Sharing the kinetic energy among the terms of a Coulomb, logarithmic and linear potential for strangeonium

In the continuum in three dimensions, H = −2∇² + V(r), in GeV and GeV⁻¹, for two quarks of mass 0.5, with V(r) = −0.25/r + 0.4 ln r + 0.1r. Bound the lowest level E for ℓ = 0, ℓ = 1 and ℓ = 3 by splitting H into three one-term problems. Errors, in brackets, are relative to the kinetic energy.

Bounds are rounded outwards (lower ones down, upper ones up), and the scaled levels ε are rounded down. Errors come from the printed numbers.

Give each term a share x of T = −2∇². The lowest level of a sum is at least the sum of the lowest levels, which by scaling are 0.03125ε/x for −0.25/r, 0.4[ε − ½ ln(0.2/x)] for 0.4 ln r and 2·0.05^(2/3) x^(1/3) ε for 0.1r. Each ε is the level for coefficients of unit size. It depends on λ, where the centrifugal term is (λ² − ¼)/r². For −1/r, ε = −1/(1 + 2λ)². Validated node counts bound ε from below in the other cases. The best shares make ⟨T⟩ equal in the pieces' own ground states. Next, λ²/r² can have its own shares y, so that a piece's kinetic part is proportional to x(−d²/dr² − 1/(4r²)) + yλ²/r², and its own λ is λ√(y/x). The best y make the pieces agree on ⟨1/r²⟩ too. Moments are uncertified, as is a piece's slack, which is its energy in the true state minus its lowest level. Errors are measured from the middle of the true level's interval.

For ℓ = 0, λ = 0.5, and the true level has 1.00214569 < E < 1.00214570, ⟨T⟩ ≈ 0.408 and ⟨1/r²⟩ ≈ 0.326. With ε = −0.25, 1.04433 and 2.3381, equal shares give −0.0234 + 0.5199 + 0.4400, or E ≥ 0.936 (16%), and ⟨T⟩ ≈ 0.0703, 0.600 and 0.440. Shares 0.138, 0.49 and 0.372 give −0.05661 + 0.59695 + 0.45644, or E ≥ 0.9967 (1.3%), with ⟨T⟩ ≈ 0.410, 0.408 and 0.409, and ⟨1/r²⟩ ≈ 0.410, 0.332 and 0.295. With both kinds of share:
term | x | y | own λ | ε | level | ⟨1/r²⟩ | share of slack
−0.25/r | 0.091 | 0.202 | 0.74495 | −0.161302 | −0.05539 | 0.328 | 50%
0.4 ln r | 0.479 | 0.501 | 0.51135 | 1.05352 | 0.59608 | 0.329 | 10%
0.1r | 0.43 | 0.297 | 0.41554 | 2.24215 | 0.45937 | 0.329 | 40%
This sums to E ≥ 1.0000 (0.53%), so y removes 61% of the error. The radial function exp(−½(r/b)²) has ⟨H⟩ ≈ 3/b² − 0.282095/b + 0.00729799 + 0.4 ln b + 0.112838b. At b = 2.72 that is 0.4055 − 0.1037 + 0.4076 + 0.3069, so E ≤ 1.017 (3.6%). The radial function exp(−½(r/b)^1.5) has ⟨H⟩ ≈ 1.692647424/b² − 0.22324488/b + 0.11274249 + 0.4 ln b + 0.15045755b. At b = 2.04 that is 0.40672997 − 0.10943376 + 0.39792241 + 0.30693340, so E ≤ 1.0021521 (0.0016%).

For ℓ = 1, λ = 1.5, and the true level has 1.5088007 < E < 1.5088008, ⟨T⟩ ≈ 0.474 and ⟨1/r²⟩ ≈ 0.0690. With ε = −0.0625, 1.64114 and 3.36125, equal shares give −0.0059 + 0.7586 + 0.6326, or E ≥ 1.385 (26%), and ⟨T⟩ ≈ 0.0176, 0.600 and 0.633. Shares 0.0642, 0.422 and 0.5138 give −0.03042 + 0.80579 + 0.73076, or E ≥ 1.5061 (0.57%), with ⟨T⟩ ≈ 0.474, 0.474 and 0.474, and ⟨1/r²⟩ ≈ 0.0790, 0.0712 and 0.0665. With both kinds of share:
term | x | y | own λ | ε | level | ⟨1/r²⟩
−0.25/r | 0.032 | 0.0792 | 2.3598 | −0.0305677 | −0.029851 | 0.0691
0.4 ln r | 0.37 | 0.448 | 1.6506 | 1.70677 | 0.805745 | 0.0691
0.1r | 0.598 | 0.4728 | 1.3338 | 3.20273 | 0.732427 | 0.0692
This sums to E ≥ 1.50832 (0.10%), so y removes 82% of the error. The radial function r exp(−½(r/b)^1.6) has ⟨H⟩ ≈ 2.9221425/b² − 0.1476157/b + 0.2427461 + 0.4 ln b + 0.19645907b. At b = 2.48 that is 0.4751142 − 0.0595225 + 0.6060495 + 0.4872185, so E ≤ 1.508860 (0.013%).

For ℓ = 3, λ = 3.5, and the true level has 2.1804955 < E < 2.1804956, ⟨T⟩ ≈ 0.612 and ⟨1/r²⟩ ≈ 0.0203. With ε = −0.015625, 2.28414 and 5.05092, equal shares give −0.0015 + 1.0158 + 0.9506, or E ≥ 1.964 (35%), and ⟨T⟩ ≈ 0.00439, 0.600 and 0.951. Shares 0.0282, 0.327 and 0.6448 give −0.01731 + 1.01198 + 1.18446, or E ≥ 2.1791 (0.23%), with ⟨T⟩ ≈ 0.614, 0.612 and 0.612, and ⟨1/r²⟩ ≈ 0.0219, 0.0207 and 0.0200. With both kinds of share:
term | x | y | own λ | ε | level | ⟨1/r²⟩
−0.25/r | 0.012 | 0.0316 | 5.6796 | −0.00654657 | −0.017048 | 0.0202
0.4 ln r | 0.26 | 0.342 | 4.0142 | 2.39927 | 1.012181 | 0.0203
0.1r | 0.728 | 0.6264 | 3.2466 | 4.85384 | 1.185239 | 0.0203
This sums to E ≥ 2.18037 (0.021%), so y removes 91% of the error. The radial function r³ exp(−½(r/b)^1.6) has ⟨H⟩ ≈ 4.599148/b² − 0.0935756/b + 0.4089266 + 0.4 ln b + 0.2883079b. At b = 2.74 that is 0.6125990 − 0.0341517 + 0.8121098 + 0.7899636, so E ≤ 2.180521 (0.0042%).